The magnetization curve of a spin-½ Heisenberg strip with two sites, three triangles and one pentagon per cell

Each cell n ∈ ℤ has spins aₙ and bₙ of length ½ (ħ = 1), and

H = H₀ − h Sᶻ_total, with H₀ = Σₙ [aₙ·bₙ + aₙ·aₙ₊₁ + aₙ·bₙ₊₁ + bₙ·aₙ₊₁ + bₙ·bₙ₊₂].

Bound M, the ground state's Sᶻ per cell, for h ≥ 0.

Bounds on energies, M and h are rounded outwards (lower ones down, upper ones up). Widths come from the printed bounds.

Let e(h) be the ground-state energy per cell. At h = 2.7, the translates of

K = 0.5 a₂·b₂ + 0.5 a₃·b₃ + a₂·a₃ + a₂·b₃ + 0.7 b₁·a₂ + 0.3 b₂·a₃ + b₁·b₃ − 1.7 aᶻ₂ − aᶻ₃ − 0.9 bᶻ₁ − 0.5 bᶻ₂ − 1.3 bᶻ₃

add up to H. The lowest sectors of K begin at −1.475 for total Sᶻ = −½ (10 states), −1.913 for ½ (10), −1.987 for 3/2 (5) and −1.45 for 5/2 (1). So e(2.7) ≥ −1.987.

Below, L ≤ e comes in the same way from clusters of up to nine spins, with the best added operator that cancels between translates. These are separate certificates, which are not printed, and L(2.7) = −1.794 improves on the bound from K. A matrix-product state with ⟨H₀⟩ ≤ ε and magnetization m (both rounded safely) gives e ≤ U = ε − hm, rounded up. Reversing all spins shows that M ≥ 0 for h > 0. A ground state at h is a trial state at h′, so (h′ − h)M ≤ U(h) − L(h′), and the best h′ on each side gives the last column. A cluster certificate proves M = 1 for h > 3.757.

h | ε | m | U | L | proved M
0 | −1.0107 | 0 | −1.0107 | −1.086 | within ±0.15
0.3 | −1.0106 | 0.0004 | −1.0107 | −1.091 | 0 to 0.21
0.6 | −0.9789 | 0.0726 | −1.0224 | −1.107 | 0 to 0.28
0.9 | −0.9313 | 0.1408 | −1.058 | −1.141 | 0 to 0.35
1.2 | −0.8384 | 0.2279 | −1.1118 | −1.193 | 0.02 to 0.43
1.5 | −0.7387 | 0.3015 | −1.1909 | −1.268 | 0.09 to 0.50
1.8 | −0.6069 | 0.3818 | −1.2941 | −1.368 | 0.17 to 0.56
2.1 | −0.485 | 0.4442 | −1.4178 | −1.494 | 0.24 to 0.62
2.4 | −0.3639 | 0.5 | −1.5639 | −1.638 | 0.32 to 0.68
2.7 | −0.1587 | 0.5808 | −1.7268 | −1.794 | 0.39 to 0.73
3 | 0.0864 | 0.6666 | −1.9134 | −1.971 | 0.46 to 0.79
3.3 | 0.3507 | 0.7494 | −2.1223 | −2.169 | 0.54 to 0.87
3.6 | 0.7842 | 0.8738 | −2.3614 | −2.383 | 0.65 to 0.97
3.9 | 1.25 | 1 | −2.65 | −2.65 | 1

At h = 1.8, the rows 0.9 and 2.7 give (−1.141 + 1.2941)/0.9 ≤ M ≤ (−1.2941 + 1.794)/0.9. That interval depends on the cluster (a run of sites in the order a₁, b₁, a₂, …) as follows. The row b₁…b₃ beats the −1.987 of K on the same cluster, because K has only simple weights and no other added operator.

best of up to three clusters of each length, by the sum of both L | L(0.9) | L(2.7) | M(1.8) | width, as a part of saturation | time
b₁…b₃ | −1.50001 | −1.932 | 0 to 0.71 | 71% | 0.1 s
a₁…b₃ | −1.353 | −1.91 | 0 to 0.69 | 69% | 0.2 s
a₁…a₄ | −1.324 | −1.91 | 0 to 0.69 | 69% | 0.3 s
a₁…b₄ | −1.31 | −1.91 | 0 to 0.69 | 69% | 0.6 s
first table (up to 9 spins) | −1.141 | −1.794 | 0.17 to 0.56 | 39% | 5 s

The rounded table can't prove an exactly flat plateau, but it limits how wide one can be. A state of magnetization M has ⟨H₀⟩ ≥ L + hM for every row of the first table. To be a ground state it must lie at or below every trial energy, which is possible only between the fields listed here for chosen values of M.

M | ⟨H₀⟩ ≥ | lowest h | highest h
0 | −1.086 | 0 | (−0.8384 + 1.086)/0.2279 ≤ 1.09
1/2 | −0.438 | (−0.438 + 0.7387)/(0.5 − 0.3015) ≥ 1.51 | (0.0864 + 0.438)/(0.6666 − 0.5) ≤ 3.15